How much charge puts NLi⁹⁺'s 3dδ level at −50/9?

An electron in ℝ³ has H = −½Δ − λ(7/r_A + 3/r_B) in atomic units, with A and B fixed 0.3 apart. 3dδ is the lowest level with axial angular momentum 2. We enclose the coupling λ at which its energy is −50/9.

Bounds are rounded outwards (lower ones down, upper ones up), and the denominator ⟨P·WP⟩ is rounded down. Gaps come from the printed bounds.

Put ξ = (r_A+r_B)/0.3, η = (r_B−r_A)/0.3 and ψ = (x+iy)²e^(−0.5ξ)P(ξ,η), with AB along z. Times 2r_Ar_B, the equation becomes LP = λWP, with W = 3ξ + 1.2η ≥ 1.8 and
LP = −(ξ²−1)(P_ξξ − P_ξ) − 6ξ(P_ξ − 0.5P) − (1−η²)(P_ηη − 0.25P) + 6ηP_η.
L is symmetric for the weight [(ξ²−1)(1−η²)]²e^(−ξ), under which ξ and η are independent, with ⟨ξ⟩ = 37/7, ⟨ξ²⟩ = 229/7, ⟨η²⟩ = 1/7, ⟨η⁴⟩ = 1/21, ⟨η⁶⟩ = 5/231 and ⟨η⁸⟩ = 5/429.

λ is the lowest eigenvalue of this problem, and Temple's bound needs a floor ρ under the second. The values of 1/λ are the eigenvalues of the attraction relative to −½Δ + 50/9. For one charge Z they are (3/10)Z times 1/3 (once), 1/4, 1/5, …, from hydrogen's levels at m = 2. By Weyl's inequality, the sum's second is at most A's second plus B's first. So 1/λ₂ ≤ (21/10)(1/4) + (9/10)(1/3), and ρ = 40/33 will do. Adding the two top ones already gives λ ≥ 1.

L acts as
L(1) = 0.25 + 3ξ − 0.25η²,
L(η) = 6.25η + 3ξη − 0.25η³,
L(η²) = −2 + 14.25η² + 3ξη² − 0.25η⁴,
so P = 23 + 5η + η² has LP = 3.75 + 69ξ + 31.25η + 15ξη + 8.5η² + 3ξη² − 1.25η³ − 0.25η⁴ and WP = 69ξ + 27.6η + 15ξη + 6η² + 3ξη² + 1.2η³.
Then ⟨P·LP⟩/⟨P·WP⟩ ≈ 8686.8840/8590.0204, the mean, is between 1.011276 and 1.011277, so λ ≤ 1.011277. The residual f = LP − 1.01WP is
3.75 − 0.69ξ + 3.374η − 0.15ξη + 2.44η² − 0.03ξη² − 2.462η³ − 0.25η⁴.
Averaged over η, f² is about 17.81 − 5.788ξ + 0.4853ξ², and its exact coefficients give ⟨f²⟩ ≤ 3.10. The variance is at most ⟨f²/W⟩/⟨P·WP⟩, and W ≥ 1.8 puts that under 3.10/(1.8×8590.0204) ≤ 0.000201. Temple's bound, mean − variance/(ρ − mean), is λ ≥ 1.011276 − 0.000201/(40/33 − 1.011277) ≥ 1.01027.

Goerisch's device recovers what W ≥ 1.8 wastes: for any polynomial w, ⟨f²/W⟩ ≤ 2⟨fw⟩ − ⟨Ww²⟩ + ⟨(f−Ww)²⟩/1.8. From 1.73 at w = 0, the best w of degrees (0,1) in ξ and η gives 1.52 (λ ≥ 1.010394), (1,2) gives 0.552 (λ ≥ 1.010956), (1,4) gives 0.534 (λ ≥ 1.010966), (2,6) gives 0.339 (λ ≥ 1.011079) and (4,8) gives 0.266 (λ ≥ 1.011121).

At w = 0, dropping any term but the 23 from 23 + 5η + η² leaves [0.973, 1.014] without 5η and [1.0090, 1.0114] without η².

Lehmann's method maximizes Temple's bound over all P of given degrees in ξ and η, still with ρ = 40/33. The small w has the same degrees as P, and the large w, which the gap refers to, one more in ξ and two more in η. Each row raises whichever degree turns out to help more.
degrees | λ ≥ (small w) | λ ≥ (large w) | λ ≤ | gap/λ | time
(0,0) | 0.9749 | 1.0068 | 1.0136 | 0.67% | 1 ms
(0,1) | 1.00940 | 1.01082 | 1.01130 | 0.047% | 2 ms
(1,1) | 1.01018 | 1.01101 | 1.01125 | 0.024% | 4 ms
(1,2) | 1.011041 | 1.011144 | 1.011216 | 0.0071% | 7 ms
(2,2) | 1.011154 | 1.011187 | 1.011211 | 0.0024% | 20 ms
(3,2) | 1.0111854 | 1.0112003 | 1.0112097 | 0.00093% | 30 ms
(4,2) | 1.0111952 | 1.0112049 | 1.0112094 | 0.00045% | 40 ms
(5,2) | 1.0111987 | 1.0112067 | 1.0112094 | 0.00027% | 60 ms
(5,3) | 1.0112066 | 1.0112077 | 1.0112092 | 0.00015% | 0.1 s

By scaling, charges 7 and 3 at the distance 0.3λ have the energy (−50/9)/λ². By the virial theorem, distance times energy falls as they part, so NLi⁹⁺ at 0.3 has 3dδ above (−50/9)/1.011207 ≥ −5.494.